Borromean windows of AAAAB and its parts, in Gaussian wells

Particles move in the three-dimensional continuum at zero total momentum, with H = Σkᵢpᵢ² + gΣxᵢⱼ v(rᵢⱼ), p = −i∇ and v(r) = −exp(−r²). Here k = ħ²/2m is 1/2 for A and 1 for B, and x is 0 for AA and 1 for AB. Like particles are bosons. For AAB, AAAB and AAAAB, numbered as written, bound the critical g above which H has negative spectrum. Which can be bound while none of their parts is?

Bounds are rounded outwards (lower ones down, upper ones up), which can only narrow a proved window. The table's ratios come from the printed bounds, and are also rounded outwards.

Counting nodes at zero energy shows that p² + gv first binds at g₀ ∈ [2.684, 2.6841]. So a pair binds at g₀(kᵢ + kⱼ)/x, which is in [4.026, 4.027] for AB.
If the kinetic energy T is at least Σaᵢⱼpᵢⱼ², with each pᵢⱼ conjugate to rᵢⱼ, then H ≥ 0 for g ≤ g₀ min(a/x). The naive shares (kᵢ + kⱼ)/(number of bodies − 1) drop each pair's overall motion, and Hall and Post's (kᵢ + kⱼ)(mᵢ + mⱼ)/Σm do not. Better still, take a simplex with squared edges Dᵢⱼ, put (Dⱼₗ − Dᵢₗ)/2Dᵢⱼ of each spectator's pₗ into pᵢⱼ, match T whenever pᵢ = −pⱼ and the rest vanish, and tune D until a is nearly proportional to x. Shares and their equations are exact rationals, used unrounded, and decimals of a/x are rounded down. In the other direction, a trial state has negative energy above g = ⟨T⟩/⟨−Σxv⟩.

AAB. For AB, the naive a/x = 3/4 gives 2.013, and Hall and Post's 9/10 gives 2.415. Edges D₁₂ = 21 and D₁₃ = 17 give p₁₂ = (p₁ − p₂)/2 and p₁₃ = (p₁ − p₃)/2 − (2/17)p₂. Matching needs
a₁₂ + 0.7630 a₁₃ ≈ 1
(1/4) a₁₂ + 1.1462 a₁₃ ≈ 1.5
so T ≈ 0.001811 p₁₂² + 1.308 (p₁₃² + p₂₃²). Now a/x ≥ 1.308, and nothing binds up to 3.510. A Gaussian with ⟨r²⟩ ≈ (3.71, 3.00) has ⟨T⟩ ≤ 1.964 and ⟨Σxv⟩ ≤ −0.3849, so its energy is negative from g = 5.103.

AAAB. For AB, the naive a/x = 1/2 gives 1.342, and Hall and Post's 9/14 gives 1.725. Edges D₁₂ = 40 and D₁₄ = 31 give p₁₂ = (p₁ − p₂)/2 and p₁₄ = (p₁ − p₄)/2 − (9/62)(p₂ + p₃). Matching needs
(3/2) a₁₂ + 0.8325 a₁₄ ≈ 1
(1/2) a₁₂ + 1.2518 a₁₄ ≈ 1.5
so T ≈ 0.002136 (p₁₂² + p₁₃² + p₂₃²) + 1.197 (p₁₄² + p₂₄² + p₃₄²). Now a/x ≥ 1.197, and nothing binds up to 3.212. A Gaussian with ⟨r²⟩ ≈ (3.87, 3.00) has ⟨T⟩ ≤ 2.698 and ⟨Σxv⟩ ≤ −0.5773, so its energy is negative from g = 4.674.

AAAAB. For AB, the naive a/x = 3/8 gives 1.006, and Hall and Post's 1/2 gives 1.342. Edges D₁₂ = 105 and D₁₅ = 79 give p₁₂ = (p₁ − p₂)/2 and p₁₅ = (p₁ − p₅)/2 − (13/79)(p₂ + p₃ + p₄). Matching needs
2 a₁₂ + 0.8833 a₁₅ ≈ 1
(3/4) a₁₂ + 1.3376 a₁₅ ≈ 1.5
so T ≈ 0.006289 (p₁₂² + p₁₃² + p₁₄² + p₂₃² + p₂₄² + p₃₄²) + 1.118 (p₁₅² + p₂₅² + p₃₅² + p₄₅²). Now a/x ≥ 1.117, and nothing binds up to 2.998. A Gaussian with ⟨r²⟩ ≈ (4.00, 3.00) has ⟨T⟩ ≤ 3.375 and ⟨Σxv⟩ ≤ −0.7697, so its energy is negative from g = 4.385.

Sums of correlated Gaussians (their number and time in brackets) give upper bounds. The last column is the critical g relative to the g at which one of the cluster's pairs first binds, so it is at most 1.
cluster | critical g ≥ | ≤, small basis | ≤, large basis | ratio
AAB | 3.510 | 3.916 (8, 0.1 s) | 3.896 (32, 1.2 s) | [0.871, 0.968]
AAAB | 3.212 | 3.761 (6, 0.3 s) | 3.728 (28, 3.6 s) | [0.797, 0.926]
AAAAB | 2.998 | 3.598 (6, 1.1 s) | 3.581 (28, 25 s) | [0.744, 0.890]
AAB is bound with no bound part for 3.896 < g ≤ 4.026. AAAB has negative spectrum before any pair does, but AAB is only excluded up to 3.510, so which of them binds first is undecided. AAAAB has negative spectrum before any pair does, but AAAB is only excluded up to 3.212, so which of them binds first is undecided.